Random isotopes in a harmonic face-centred cubic lattice: the zero-point energy

Atoms of mass 1 on an infinite face-centred cubic lattice move in three dimensions. A spring along the unit vector d costs ½K(d·(x_i − x_j))², with K = 3 to first neighbours (6 springs per atom) and K = 1 to second neighbours (3 springs per atom). Independently, with probability 2/3, each atom has its mass multiplied by 1/9.
Bound the quantum ground-state energy per atom, e, with ħ = 1.

Bounds and ranges, including those in percent, are rounded outwards (lower ends down, upper ends up). Gaps and other percentages come from the printed bounds.

Let ξ = 1 or 9 be the factor on an atom's inverse mass, so that ξ_k = ⟨ξᵏ⟩ = 19/3, 163/3, 1459/3, 13123/3. With D the force-constant matrix in mass-weighted coordinates, e = ½ tr √D per atom. This is 5.4567 to 5.4576 if every ξ = 1, and 16.3702 to 16.3727 if every ξ = 9. It is jointly concave in the ξ's and, as a trace norm, jointly convex in their square roots. By Jensen's inequality, the uniform crystal with ξ = 19/3 gives e ≤ 13.735, and that with ξ = 49/9 = ⟨√ξ⟩² gives e ≥ 12.732. The latter is also the energy of two pure domains, up to rounding.

At most μ₀ = 3 modes per atom can have ω > 0. The moments μ_k = tr Dᵏ per atom are sums over closed walks on the atoms. Staying has the matrix weight Σ K ddᵀ/m, and stepping along a spring −K ddᵀ/m. Using one atom j times brings a factor ξ_j:
μ₁ = 42ξ₁ = 266
μ₂ = 588ξ₂ + 114ξ₁² = 109562/3
μ₃ = 8232ξ₃ + 4788ξ₁ξ₂ + 162ξ₁³ = 5692254
μ₄ = 115248ξ₄ + 89376ξ₁ξ₃ + 45666ξ₂² + 15780ξ₁²ξ₂ + 1701ξ₁⁴ = 8562235411/9

Now 2e sums ω over the modes, and μ_k sums ω²ᵏ. By Hölder's inequality, e ≤ ½√(μ₀μ₁) ≤ 14.125 and e ≥ ½√(μ₁³/μ₂) ≥ 11.350. Polynomials that are nonnegative for ω ≥ 0 and have no odd power beyond ω, summed over the modes, do better:
(ω − 5)²(ω − 13)²(ω² + 36ω + 389) = ω⁶ − 453ω⁴ + 96591ω² − 758160ω + 1643525 ≥ 0, so 1516320e ≤ 1643525μ₀ + 96591μ₁ − 453μ₂ + μ₃, or e ≤ 13.040.
ω(ω − 9)²(ω − 13)²(601ω³ + 26444ω² + 417829ω + 2491632) = 601ω⁸ − 314189ω⁶ + 62462791ω⁴ − 7107260355ω² + 34107950448ω ≥ 0, so 68215900896e ≥ 7107260355μ₁ − 62462791μ₂ + 314189μ₃ − 601μ₄, or e ≥ 12.108.

Such polynomials with n double roots need the moments up to μ_2n, and the best roots are Gauss nodes. The moments are exact, from an expansion in the fluctuations of ξ with the listed number of terms.
n | μ_2n/μ_(2n−1) | terms | e ≥ | e ≤ | gap/upper bound | seconds from n − 1 to n
2 | 167 | 9486 | 12.119 | 13.029 | 7.0% | 0.02
3 | 182 | 164658 | 12.464 | 12.822 | 2.8% | 0.3
4 | 191 | 2615250 | 12.663 | 12.790 | 0.99% | 7
The moments haven't caught up with the lower bound from uniform crystals, and 12.732 ≤ e ≤ 12.790.

The random mixture lies at most 0.46% above two pure domains. At other probabilities, with n = 3 or the domains for the lower bound:
probability | μ₁ | μ₂ | e ≥ | e ≤ | excess over domains
0.1 | 75.6 | 5661.36 | 6.548 (domains) | 6.618 | at most 1.1%
0.25 | 126 | 13374 | 8.185 (domains) | 8.268 | at most 1.1%
0.5 | 210 | 26958 | 10.913 (domains) | 11.004 | at most 0.83%
0.75 | 294 | 41454 | 13.641 (domains) | 13.727 | at most 0.63%
0.9 | 344.4 | 50589.36 | 15.278 (domains) | 15.339 | at most 0.40%